Random springs in a harmonic triangular lattice: the zero-point energy

Atoms of mass 1 on an infinite triangular lattice move in two dimensions. A spring along the unit vector d costs ½K(d·(x_i − x_j))², with K = 4 to first neighbours (3 springs per atom) and K = 1 to second neighbours (3 springs per atom). Independently, with probability 1/2, each spring has its stiffness multiplied by 9.
Bound the quantum ground-state energy per atom, e, with ħ = 1.

Bounds and ranges, including those in percent, are rounded outwards (lower ends down, upper ends up). Gaps and other percentages come from the printed bounds.

Let ξ = 1 or 9 be the factor on a spring's stiffness, so that ξ_k = ⟨ξᵏ⟩ = 5, 41, 365, 3281. With D the force-constant matrix in mass-weighted coordinates, e = ½ tr √D per atom. This is 3.7250 to 3.7253 if every ξ = 1, and 11.1750 to 11.1759 if every ξ = 9. It is jointly concave in the ξ's and, as a trace norm, jointly convex in their square roots. By Jensen's inequality, the uniform crystal with ξ = 5 gives e ≤ 8.330, and that with ξ = 4 = ⟨√ξ⟩² gives e ≥ 7.450. The latter is also the energy of two pure domains, up to rounding.

At most μ₀ = 2 modes per atom can have ω > 0. The moments μ_k = tr Dᵏ per atom are sums over closed walks on the springs. Staying on one has the weight K(1/m_i + 1/m_j), and stepping to another at the same atom ±K/m times the cosine of their angle. Using one spring j times brings a factor ξ_j:
μ₁ = 30ξ₁ = 150
μ₂ = 204ξ₂ + 348ξ₁² = 17064
μ₃ = 1560ξ₃ + 6840ξ₁ξ₂ + (5643/2)ξ₁³ = 4648575/2
μ₄ = 12336ξ₄ + 68928ξ₁ξ₃ + (63279/2)ξ₂² + 117405ξ₁²ξ₂ + 11643ξ₁⁴ = 694142031/2

Now 2e sums ω over the modes, and μ_k sums ω²ᵏ. By Hölder's inequality, e ≤ ½√(μ₀μ₁) ≤ 8.661 and e ≥ ½√(μ₁³/μ₂) ≥ 7.031. Polynomials that are nonnegative for ω ≥ 0 and have no odd power beyond ω, summed over the modes, do better:
(ω − 6)²(ω − 12)²(ω² + 36ω + 396) = ω⁶ − 432ω⁴ + 97200ω² − 839808ω + 2052864 ≥ 0, so 1679616e ≤ 2052864μ₀ + 97200μ₁ − 432μ₂ + μ₃, or e ≤ 8.120.
ω(ω − 8)²(ω − 13)²(545ω³ + 22890ω² + 342889ω + 1926288) = 545ω⁸ − 264786ω⁶ + 47542065ω⁴ − 4705338560ω² + 20834731008ω ≥ 0, so 41669462016e ≥ 4705338560μ₁ − 47542065μ₂ + 264786μ₃ − 545μ₄, or e ≥ 7.699.

Such polynomials with n double roots need the moments up to μ_2n, and the best roots are Gauss nodes. The moments are exact, from an expansion in the fluctuations of ξ with the listed number of terms.
n | μ_2n/μ_(2n−1) | terms | e ≥ | e ≤ | gap/upper bound | seconds from n − 1 to n
2 | 149 | 2148 | 7.712 | 8.120 | 5.0% | 0.01
3 | 164 | 45324 | 7.895 | 8.048 | 1.9% | 0.1
4 | 172 | 900918 | 7.954 | 8.028 | 0.92% | 4
In all, 7.954 ≤ e ≤ 8.028.

The random mixture lies 6.7% to 7.8% above two pure domains. At other probabilities, with n = 3:
probability | μ₁ | μ₂ | e ≥ | e ≤ | excess over domains
0.1 | 54 | 2963.52 | 4.557 | 4.736 | 1.9% to 6.0%
0.25 | 90 | 7416 | 5.890 | 6.080 | 5.4% to 8.9%
0.75 | 210 | 29496 | 9.621 | 9.730 | 3.3% to 4.5%
0.9 | 246 | 38291.52 | 10.543 | 10.632 | 1.0% to 2.0%